A waveguide of width 3 with one bulge

x | 0 | 1 | 4 | 7 | 10 | 14 | 17
ceiling | 3 | 6 | 5 | 5 | 4 | 0 | 3
floor | 0 | 1 | 0 | −1 | 0 | −1 | 0

Two hard walls run straight between these heights, and level beyond them. Bound the eigenvalues λₙ of −∇² below the continuum.

Bounds are rounded outwards (lower ones down, upper ones up), and all levels with the potential V are rounded down. Gaps and percentages come from the printed numbers, and those over 300% keep two significant digits.

The continuum's edge is π²/9 = 1.096623. A cross-section of width w costs at least V = π²/w², so the lowest level of −f″ + Vf is a lower bound. Trial states f(x) times the local transverse ground state instead see W = V + (π²(a² + ab + b²)/3 + (a − b)²/4)/w², where a and b are the floor's and ceiling's slopes. So every level of −f″ + Wf is an upper bound (Born–Huang).

x | w | a, b | Ww²
0 to 1 | 3 to 5 | 1, 3 | 16π²/3 + 1 = 53.64
1 to 4 | 5 | −1/3, −1/3 | 10π²/9 = 10.97
4 to 7 | 5 to 6 | −1/3, 0 | 28π²/27 + 1/36 = 10.26
7 to 10 | 6 to 4 | 1/3, −1/3 | 28π²/27 + 1/9 = 10.35
10 to 14 | 4 to 1 | −1/4, −1 | 23π²/16 + 9/64 = 14.33
14 to 17 | 1 to 3 | 1/3, 1 | 40π²/27 + 1/9 = 14.73

At the energy edge − κ², the solution that decays on the left starts with f′/f = κ. By Sturm, a level lies lower exactly if f has a node or ends with f′/f < −κ. In unit steps, integrate with each step's least V at κ = 0.84, and with its largest W at κ = 0.78. The integration carries unrounded values.

to x | w there | least V | f′/f | largest W | f′/f
1 | 5 | 0.395 | 0.459 | 5.960 | 2.317
2 | 5 | 0.395 | 0.317 | 0.439 | 0.675
3 | 5 | 0.395 | 0.244 | 0.439 | 0.371
4 | 5 | 0.395 | 0.199 | 0.439 | 0.233
5 | 16/3 | 0.347 | 0.128 | 0.411 | 0.123
6 | 17/3 | 0.307 | 0.037 | 0.361 | −0.009
7 | 6 | 0.274 | −0.081 | 0.320 | −0.189
8 | 16/3 | 0.274 | −0.221 | 0.364 | −0.398
9 | 14/3 | 0.347 | −0.343 | 0.475 | −0.684
10 | 4 | 0.453 | −0.425 | 0.647 | −1.526
11 | 13/4 | 0.617 | −0.356 | 1.357 | node
12 | 5/2 | 0.934 | 0.152 | 2.293 | –
13 | 7/4 | 1.579 | 0.919 | 4.679 | –
14 | 1 | 3.223 | 1.649 | 14.328 | –
15 | 5/3 | 3.553 | 1.774 | 14.733 | –
16 | 7/3 | 1.813 | 1.236 | 5.304 | –
17 | 3 | 1.097 | 0.902 | 2.706 | –

The first ends above −0.84 with no node, so no level is below 0.3910. The second has a node, so λ₁ ≤ 0.4883. These and finer steps give these levels, where with V only the first is a bound:

step | levels with V | with W
1 | 0.3956, 0.6051, 0.8728 | 0.4844, 0.8066
1/4 | 0.4132, 0.6341, 0.9238 | 0.4591, 0.7639
1/32 | 0.4190, 0.6442, 0.9412 | 0.4526, 0.7536

Cutting off a lead 1.5 widths down with a Robin wall of coefficient κ leaves a tail that costs at least its threshold minus κ². So λₙ is at least the smaller of that and the cut region's n-th level, which finite elements bound by Lehmann–Goerisch. The same functions, with tails that decay at the rate κ, give upper bounds. Binding is the edge minus the upper bound.

n | κ | lower | upper | binding/edge | gap/binding
1 | 0.8077 | 0.444018 | 0.444019 | 59.5% | 0.00015%
2 | 0.6143 | 0.719144 | 0.719147 | 34.4% | 0.00079%
3 | 0.1331 | 1.07887 | 1.07890 | 1.62% | 0.17%

Neumann cuts at x = 0 and 17 leave level 4 at or above 1.474, so exactly three levels lie below the edge. Of the binding energies of the first three, in steps of 1/32, V gives 104%, 120% and 880%, and W gives 99%, 91% and nothing.